Bounds on the charge gap of a C₁₀H₁₀ non-Kekulé diradical with one heptagon in the Hubbard model

The molecule is C₁₀H₁₀, with the SMILES [CH2]C([CH2])=C1C=CC=CC=C1. Its 10 carbons, numbered in that order, have one π orbital each, and the 10 bonds are 1–2–3, 4–5–…–10, 2–4 and 4–10. The Hamiltonian is H = −t Σ hᵢⱼ + U Σ nᵢ↑nᵢ↓, where hᵢⱼ = Σσ (c†ᵢσ cⱼσ + h.c.) hops along a bond. Here t = 1 and U = 6, so energies are in units of t.

E(N) is the lowest energy of this finite lattice model with N π electrons and any spin. We bound Δ = E(11) + E(9) − 2E(10), the model's ionization energy less its electron affinity.

Bounds are rounded outwards (lower ones down, upper ones up). Differences and percentages come from the printed numbers.

The Hückel levels are −2.183, −1.667, −1.247, −1, 0, 0.386, 0.445, 1.342, 1.802 and 2.123, so 10 free electrons close a shell below a gap of 0.386. Atom by atom, the frontier orbitals are (0.71, 0, −0.71, 0, 0, 0, 0, 0, 0, 0) at 0 and (0.26, −0.10, 0.26, −0.49, 0.15, 0.43, −0.31, −0.31, 0.43, 0.15) at 0.386.

energy | N = 9 | N = 10 | N = 11 | second difference
free electrons | −12.194 | −12.194 | −11.808 | 0.386
least interaction energy | 0 | 0 | 6 | 6
best determinant found (upper bounds) | −4.189 | −2.942 | 1.821 | 3.516
Lanczos vector (upper bounds) | −5.750 | −3.957 | 0.591 | 2.755

The Lanczos vectors have spins 1/2, 1 and 3/2. To prove Δ > 0, lower bounds on E(9) and E(11) must add up to more than 2×(−3.957) = −7.914. For each N we minimize ⟨H⟩ over moments for which ⟨A†B⟩ is a positive semidefinite matrix and ⟨A†(Σnᵢ − N)⟩ = 0, averaging over the four permutations of the atoms that preserve H, and verify the dual solution in interval arithmetic. For N = 9 and 11 every multiplet has a member with total Sᶻ = ½, so that is fixed too. Rung 0 draws A and B from 1, cᵢσ, nᵢ, nᵢ↑nᵢ↓, cᵢ↑cᵢ↓ and the spins Sᵢ, and each later rung adds a family, all together with adjoints, spin-rotated images and i ↔ j.

rung | added | most moments | seconds | E(9) ≥ | E(10) ≥ | E(11) ≥ | Δ ≥ | Δ ≤
0 | – | 292 | 0.4 | −12.195 | −11.788 | −5.781 | −10.062 | 18.417
1 | nᵢ↓cᵢ↑ on the 10 atoms | 416 | 0.5 | −7.028 | −5.215 | −1.011 | −0.125 | 5.271
2 | Sᶻᵢcⱼ↑ + S⁻ᵢcⱼ↓ on the 10 bonds | 851 | 2.1 | −6.360 | −4.569 | −0.261 | 1.293 | 3.979
3 | Sᶻᵢcₖ↑ + S⁻ᵢcₖ↓ on the 12 pairs i, k two bonds apart | 1734 | 12 | −6.147 | −4.323 | −0.077 | 1.690 | 3.487
4 | S⁺ᵢcⱼ↓ on the 10 bonds | 2658 | 46 | −6.131 | −4.323 | −0.063 | 1.720 | 3.487
5 | Sᶻᵢ(nⱼ↓ − ½)cⱼ↑ + S⁻ᵢ(nⱼ↑ − ½)cⱼ↓ on the 10 bonds | 3760 | 90 | −5.988 | −4.248 | 0.107 | 2.033 | 3.337
6 | c†ᵢσ cⱼσ′ and cᵢσ cⱼσ′ on the 10 bonds | 4256 | 109 | −5.973 | −4.243 | 0.140 | 2.081 | 3.327

Rung 2 is the first to prove Δ > 0. By the last, 10 electrons are favoured over both 9 and 11 for every chemical potential between −3.957 + 5.973 = 2.016 and 0.140 + 3.957 = 4.097. From rung 2 on, the interaction provably widens the free gap of 0.386. Rung 3 shows that the determinants' 3.516 is too high. The last brackets on the three energies are 0.223, 0.286 and 0.451 wide, which makes that on Δ 1.246 wide, or 45% of the trial states' |Δ|.

Rung 4 gives these bounds when it is told less about the sector.

rung 4 with | E(9) ≥ | E(10) ≥ | E(11) ≥ | Δ ≥ | Δ ≤
no condition on Sᶻ | −6.157 | −4.323 | −0.087 | 1.670 | 3.487
only ⟨Σnᵢ⟩ = N | −6.157 | −4.323 | −0.087 | 1.670 | 3.487

These are some of the last rung's uncertified moments, with the symmetry-averaged trial states' in brackets.

moment | N = 9 | N = 10 | N = 11
⟨n₁⟩ | 0.971 (0.980) | 1.000 (1.000) | 1.052 (1.030)
⟨n₂⟩ | 0.934 (0.952) | 1.000 (1.000) | 1.104 (1.074)
⟨n₄⟩ | 0.838 (0.831) | 1.000 (1.002) | 1.161 (1.170)
⟨n₅⟩ | 0.878 (0.869) | 1.000 (0.998) | 1.111 (1.132)
⟨n₆⟩ | 0.883 (0.877) | 1.000 (1.001) | 1.102 (1.107)
⟨n₇⟩ | 0.881 (0.884) | 1.000 (1.000) | 1.103 (1.109)
Σ⟨nᵢ↑nᵢ↓⟩ | 0.457 (0.483) | 0.575 (0.547) | 1.425 (1.440)

For other values of U rung 3 gives:

U | E(9) | E(10) | E(11) | Δ ≥ | trial Δ | Δ ≤
1 | [−10.479, −10.452] | [−9.807, −9.728] | [−8.987, −8.870] | −0.010 | 0.134 | 0.292
2 | [−9.117, −9.027] | [−8.128, −7.888] | [−6.739, −6.432] | −0.080 | 0.317 | 0.797
4 | [−7.259, −6.993] | [−5.775, −5.397] | [−3.088, −2.547] | 0.447 | 1.254 | 2.010
8 | [−5.441, −4.973] | [−3.399, −3.085] | [2.584, 3.291] | 3.313 | 4.488 | 5.116
16 | [−4.177, −3.632] | [−1.771, −1.607] | [11.811, 12.507] | 10.848 | 12.089 | 12.417